Charge transfer with four strictly correlated electrons on 8 sites of a triangular lattice

A finite lattice model has four electrons, at most one per site. Along two unit vectors at 60°, the sites are A (0,0), B (1,0), C (2,0), D (3,0), E (0,1), F (1,1), G (0,2), H (1,2):

  A B C D
   E F
    G H

The Coulomb pair energy 100/r is rounded to w = 100, 58, 50, 38, 33 at squared distances r² = 1, 3, 4, 7, 9. For 0 ≤ x ≤ 0.7 the mean occupations are ρ = A x, B 0.2 + x, C 0.7 − x, D 0.9 − x, E 0.2 + x, F 0.5, G 0.5, H 1 − x. A plan is a mixture of configurations (lists of occupied sites) with these means, and V(x) is the least mean repulsion of any plan.

The pair energies are
    B   C   D   E   F   G   H
A 100  50  33 100  58  50  38
B     100  50 100 100  58  50
C         100  58 100  50  58
D              38  58  38  50
E                 100 100  58
F                     100 100
G                         100

Lower bounds. For a potential u on the sites, let c be the least of repulsion minus summed u over the 70 configurations. Averaging over a plan gives V(x) ≥ c + Σ u_i ρ_i(x), a line of slope u_A + u_B + u_E − u_C − u_D − u_H. Each u below is optimal at the stated x, and a configuration that attains c is in brackets.
1. At x = 0, u = (0, 74, 132, 62, 70, 174, 104, 124) has c = 404 − 430 = −26 (ACFH) and Σuρ = 440 − 174x, so V ≥ 414 − 174x.
2. At x = 0.7, u = (121, 171, 74, 0, 213, 174, 121, 62) has c = 558 − 679 = −121 (ABEF) and Σuρ = 338.1 + 369x, so V ≥ 217.1 + 369x.
3. Lines 1 and 2 cross at x ≈ 0.36, where u = (38, 105, 71, 0, 116, 162, 112, 100) has c = 408 − 383 = 25 (ACFG) and Σuρ = 330.9 + 88x, so V ≥ 355.9 + 88x.
4. Lines 1 and 3 cross at x ≈ 0.22, where u = (0, 70, 86, 16, 70, 128, 70, 70) has c = 404 − 284 = 120 (ACFH) and Σuρ = 271.6 − 32x, so V ≥ 391.6 − 32x.
5. Lines 2 and 3 cross at x ≈ 0.49, where u = (74, 129, 71, 0, 154, 162, 120, 82) has c = 466 − 485 = −19 (ABFG) and Σuρ = 329.3 + 204x, so V ≥ 310.3 + 204x.
6. Lines 1 and 4 cross at x ≈ 0.16, where u = (0, 70, 112, 42, 70, 154, 96, 96) has c = 404 − 362 = 42 (ACFH) and Σuρ = 365.2 − 110x, so V ≥ 407.2 − 110x.
7. Lines 3 and 4 cross at x ≈ 0.30, where u = (0, 67, 83, 13, 70, 125, 67, 64) has c = 404 − 272 = 132 (ACFH) and Σuρ = 257.2 − 23x, so V ≥ 389.2 − 23x.
8. Lines 3 and 5 cross at x ≈ 0.39, where u = (46, 113, 71, 0, 124, 162, 120, 100) has c = 408 − 399 = 9 (ACFG) and Σuρ = 338.1 + 112x, so V ≥ 347.1 + 112x.
9. Lines 2 and 5 cross at x ≈ 0.56, where u = (100, 154, 70, 0, 180, 162, 105, 67) has c = 446 − 501 = −55 (ABEH) and Σuρ = 316.3 + 297x, so V ≥ 261.3 + 297x.
10. Lines 1 and 6 cross at x ≈ 0.11, where u = (0, 74, 124, 54, 70, 166, 104, 116) has c = 404 − 406 = −2 (ACFH) and Σuρ = 415.2 − 150x, so V ≥ 413.2 − 150x.
11. Lines 5 and 9 cross at x ≈ 0.53, where u = (75, 129, 70, 0, 155, 162, 105, 67) has c = 466 − 471 = −5 (ABFG) and Σuρ = 306.3 + 222x, so V ≥ 301.3 + 222x.
12. Lines 2 and 9 cross at x ≈ 0.61, where u = (112, 167, 79, 0, 204, 174, 116, 66) has c = 446 − 549 = −103 (ABEH) and Σuρ = 340.5 + 338x, so V ≥ 237.5 + 338x.
13. Lines 9 and 12 cross at x ≈ 0.58, where u = (108, 162, 78, 0, 196, 170, 113, 67) has c = 446 − 533 = −87 (ABEH) and Σuρ = 334.7 + 321x, so V ≥ 247.7 + 321x.
14. Lines 2 and 12 cross at x ≈ 0.66, where u = (116, 171, 79, 0, 208, 174, 116, 62) has c = 558 − 669 = −111 (ABEF) and Σuρ = 338.1 + 354x, so V ≥ 227.1 + 354x.

Upper bounds. At both ends, and wherever the highest line changes, a plan attains it:
x = 0: 0.5 CDGH + 0.2 BDFH + 0.1 CDFH + 0.1 CEFH + 0.1 DEFH costs 0.5·396 + 0.2·408 + 0.1·466 + 0.1·474 + 0.1·404 = 414.
Lines 1 and 10, x = 0.8/24 = 1/30: 7/15 CDGH + 7/30 BDFH + 0.1 CEFH + 0.1 DEFH + 1/30 ACFH + 1/30 CDEH + 1/30 CDFG costs (7/15)·396 + (7/30)·408 + 0.1·474 + 0.1·404 + (1/30)·404 + (1/30)·362 + (1/30)·446 = 408.2.
Lines 10 and 6, x = 6/40 = 0.15: 0.35 BDGH + 0.15 ACFH + 0.15 CDEH + 0.15 CDFG + 0.1 CEFH + 0.1 DEFH costs 0.35·346 + 0.15·404 + 0.15·362 + 0.15·446 + 0.1·474 + 0.1·404 = 390.7.
Lines 6 and 4, x = 15.6/78 = 0.2: 0.2 BDFG + 0.2 BDGH + 0.2 CDEH + 0.1 ACFH + 0.1 ACGH + 0.1 CEFH + 0.1 DEFH costs 0.2·404 + 0.2·346 + 0.2·362 + 0.1·404 + 0.1·346 + 0.1·474 + 0.1·404 = 385.2.
Lines 4 and 7, x = 2.4/9 = 4/15: 4/15 BDFG + 7/30 ACGH + 0.2 BDEH + 0.1 CEFH + 0.1 DEFH + 1/15 CDEH + 1/30 ACFH costs (4/15)·404 + (7/30)·346 + 0.2·346 + 0.1·474 + 0.1·404 + (1/15)·362 + (1/30)·404 = 5746/15.
Lines 7 and 3, x = 33.3/111 = 0.3: 0.3 BDEH + 0.2 ACGH + 0.2 BDFG + 0.2 CEFH + 0.1 ADFG costs 0.3·346 + 0.2·346 + 0.2·404 + 0.2·474 + 0.1·337 = 382.3.
Lines 3 and 8, x = 8.8/24 = 11/30: 11/30 BDEH + 0.2 ACFG + 2/15 BEFH + 0.1 ADFG + 1/15 ACGH + 1/15 BDFG + 1/15 CEGH costs (11/30)·346 + 0.2·408 + (2/15)·508 + 0.1·337 + (1/15)·346 + (1/15)·404 + (1/15)·424 = 2329/6.
Lines 8 and 5, x = 36.8/92 = 0.4: 0.4 BDEH + 0.3 ACFG + 0.1 ADFG + 0.1 BEFH + 0.1 BEGH costs 0.4·346 + 0.3·408 + 0.1·337 + 0.1·508 + 0.1·466 = 391.9.
Lines 5 and 11, x = 9/18 = 0.5: 0.2 ABFG + 0.2 ACEH + 0.2 BDEG + 0.2 BEFH + 0.1 ADFG + 0.1 BDEH costs 0.2·466 + 0.2·362 + 0.2·384 + 0.2·508 + 0.1·337 + 0.1·346 = 412.3.
Lines 11 and 9, x = 40/75 = 8/15: 4/15 ABFG + 7/30 BDEG + 1/6 ACEH + 2/15 BEFH + 0.1 BDEH + 1/15 AEFH + 1/30 ADEF costs (4/15)·466 + (7/30)·384 + (1/6)·362 + (2/15)·508 + 0.1·346 + (1/15)·454 + (1/30)·387 = 419.7.
Lines 9 and 13, x = 13.6/24 = 17/30: 4/15 BDEG + 7/30 ABFG + 1/6 BEFH + 2/15 ACEH + 0.1 ABEH + 1/15 ADEF + 1/30 AEFH costs (4/15)·384 + (7/30)·466 + (1/6)·508 + (2/15)·362 + 0.1·446 + (1/15)·387 + (1/30)·454 = 429.6.
Lines 13 and 12, x = 10.2/17 = 0.6: 0.2 ABEH + 0.2 ABFG + 0.2 BDEG + 0.2 BEFH + 0.1 ACEG + 0.1 ADEF costs 0.2·446 + 0.2·466 + 0.2·384 + 0.2·508 + 0.1·408 + 0.1·387 = 440.3.
Lines 12 and 14, x = 10.4/16 = 0.65: 0.35 ABEH + 0.2 BEFG + 0.15 ABFG + 0.15 BDEG + 0.1 ADEF + 0.05 ACEF costs 0.35·446 + 0.2·558 + 0.15·466 + 0.15·384 + 0.1·387 + 0.05·466 = 457.2.
Lines 14 and 2, x = 10/15 = 2/3: 1/3 ABEH + 0.2 BEFG + 2/15 ABFG + 2/15 BDEG + 0.1 ADEF + 1/15 ABEF + 1/30 ACEG costs (1/3)·446 + 0.2·558 + (2/15)·466 + (2/15)·384 + 0.1·387 + (1/15)·558 + (1/30)·408 = 463.1.
x = 0.7: 0.3 ABEH + 0.2 ABEF + 0.2 BDEG + 0.1 ABFG + 0.1 AEFG + 0.1 BEFG costs 0.3·446 + 0.2·558 + 0.2·384 + 0.1·466 + 0.1·508 + 0.1·558 = 475.4.
Mixing neighbouring plans attains it in between, so V is exact throughout. Its greatest sag below its end-to-end chord is 58.01, and relative to that the largest gap was 64% with 2 lines, 20% with 3 or 4, 6.1% with 5 to 8, 3.0% with 9, 2.4% with 10 or 11, 0.57% with 12 and 0.22% with 13.

At a kink two potentials are optimal, so their difference stops a combination of counts n from fluctuating:
x | slope | in every optimal plan
1/30 | −174 → −150 | n(ABEG) = 1
0.15 | −150 → −110 | 3n(AE) + 2n(B) + n(G) − 2n(H) = 1, and also n(AEG) = 1
0.2 | −110 → −32 | n(ABE) = 1
4/15 | −32 → −23 | n(AE) − n(H) = 0
0.3 | −23 → 88 | 8n(E) + 7n(G) − n(F) − 2n(H) − 50n(C) − 51n(D) = −45, and also n(CD) = 1
11/30 | 88 → 112 | n(ABEG) = 2
0.4 | 112 → 204 | 15n(E) + 14n(A) + 8n(B) − 9n(H) = 14, and also n(AB) = 1
0.5 | 204 → 222 | n(AE) − n(C) − 15n(GH) = −14, and also n(GH) = 1
8/15 | 222 → 297 | n(ABE) = 2
17/30 | 297 → 321 | n(E) − n(DH) = 0
0.6 | 321 → 338 | 4n(E) + n(B) − n(G) − 3n(C) − 4n(D) − 5n(H) = 0
0.65 | 338 → 354 | n(ABE) − n(H) = 2
2/3 | 354 → 369 | n(AEG) − n(C) = 2
For any bias b between −23 and 88, V(x) − bx is least at x = 0.3.